Anisotropic two-photon Rabi model with a Stark term: bounds on ⟨a†a⟩

A doublet (σz = ±1, σ₊ = σ₋† = |↑⟩⟨↓|) couples to an untruncated oscillator a. In units of a's quantum,
H = a†a + 0.1σz − 0.25σz a†a + 0.1(a²σ₊ + a†²σ₋) + 0.2(a†²σ₊ + a²σ₋).
Enclose ⟨a†a⟩ in the lowest of the states that H connects to |0,↓⟩ (no quanta).

Bounds are rounded outwards (lower ones down, upper ones up), and pivots are rounded down. Widths come from the printed numbers.

a²σ₊ annihilates |0,↓⟩, and a†²σ₊ and a†²σ₋ alternately generate |0,↓⟩, |2,↑⟩, |4,↓⟩, |6,↑⟩, |8,↓⟩, …. In this chain d(n) = ⟨n|H|n⟩ and β(n) = ⟨n−1|H|n⟩², counting sites from 0.
|4j,↓⟩: d(2j) = 4j − 0.1 + 0.25(4j) = 5j − 0.1, β(2j) = 0.01(4j)(4j−1).
|4j+2,↑⟩: d(2j+1) = (4j+2) + 0.1 − 0.25(4j+2) = 3j + 1.6, β(2j+1) = 0.04(4j+2)(4j+1).
Thus d = −0.1, 1.6, 4.9, 4.6, 9.9, 7.6, 14.9, 10.6, … and β = 0, 0.08, 0.12, 1.2, 0.56, 3.6, 1.32, 7.28, ….

The lowest state is a trial state for H + εa†a, whose lowest level therefore obeys E(ε) ≤ E(0) + ε⟨a†a⟩. So E(0) is needed from above, and E(±ε) from below. The state ψ = (100, −16, 1) has Σψ² = 10257 and Σdψ² = −1000 + 409.6 + 4.9 = −585.5, and the links subtract 2(1600√0.08 + 16√0.12) ≥ 916.1, so ⟨H⟩ ≤ (−585.5 − 916.1)/10257 ≤ −0.1463. Its own value of a†a, (512 + 4)/10257 ≈ 0.0503, is no bound.

For ε = 0.05, d(2j) = 5.2j − 0.1 and d(2j+1) = 3.2j + 1.7. For any weight q > 0, a link can lower the energy by at most qψ(n)² + (β/q)ψ(n−1)², by a completed square. So H ≥ diag R, with R(n) = d(n) − q(n) − β(n+1)/q(n+1) and q(0) = 0. The weights q(2j) = 0.625(4j) and q(2j+1) = 0.625(4j+2) give
R(2j) = 5.2j − 0.1 − 0.625(4j) − 0.064(4j+1) = 2.444j − 0.164,
R(2j+1) = 3.2j + 1.7 − 0.625(4j+2) − 0.016(4j+3) = 0.636j + 0.402.
Beyond site 3, R(n) ≥ R(5) = 1.674 ≥ x = −0.1441, so there the pivots of H − x, eliminated inwards by p(n) = d(n) − x − β(n+1)/p(n+1), are at least q(n). From q(4) = 5, rounding down:
p(3): 5.0441 − 0.56/5 → 4.9321
p(2): 5.2441 − 1.2/4.9321 → 5.0007
p(1): 1.8441 − 0.12/5.0007 → 1.8201
p(0): 0.0441 − 0.08/1.8201 → 0.0001
All are positive, so E(0.05) ≥ −0.1441.

For ε = −0.05, d(2j) = 4.8j − 0.1 and d(2j+1) = 2.8j + 1.5. The same q gives R(2j) = 2.044j − 0.164 and R(2j+1) = 0.236j + 0.202. Beyond site 3, R(n) ≥ R(5) = 0.674 ≥ x = −0.1494, and from q(4) = 5:
p(3): 4.4494 − 0.56/5 → 4.3374
p(2): 4.8494 − 1.2/4.3374 → 4.5727
p(1): 1.6494 − 0.12/4.5727 → 1.6231
p(0): 0.0494 − 0.08/1.6231 → 0.0001
So E(−0.05) ≥ −0.1494.

Hence ⟨a†a⟩ ≥ (−0.1441 + 0.1463)/0.05 = 0.044 and ⟨a†a⟩ ≤ (−0.1463 + 0.1494)/0.05 = 0.062. With more digits in the energies, and ⟨a†a⟩ ≈ 0.0532 as the scale:
last site kept | ε | lower | upper | width/⟨a†a⟩
1 | ±0.1 | 0.035 | 0.074 | 0.73
1 | ±0.01 | −0.08 | 0.19 | 5.1
1 | ±0.001 | −1.21 | 1.32 | 48
3 | ±0.1 | 0.047 | 0.060 | 0.24
3 | ±0.01 | 0.0524 | 0.0539 | 0.028
3 | ±0.001 | 0.0522 | 0.0541 | 0.036
5 | ±0.1 | 0.047 | 0.060 | 0.24
5 | ±0.01 | 0.0525 | 0.0538 | 0.024
5 | ±0.001 | 0.05310 | 0.05323 | 0.0024

The curvature −E″(0) ≈ 0.12 adds about 0.12|ε| to the width at small ε, while errors in the energies are divided by |ε|. From the row with last site 5 and ε = ±0.001, 0.05310 ≤ ⟨a†a⟩ ≤ 0.05323.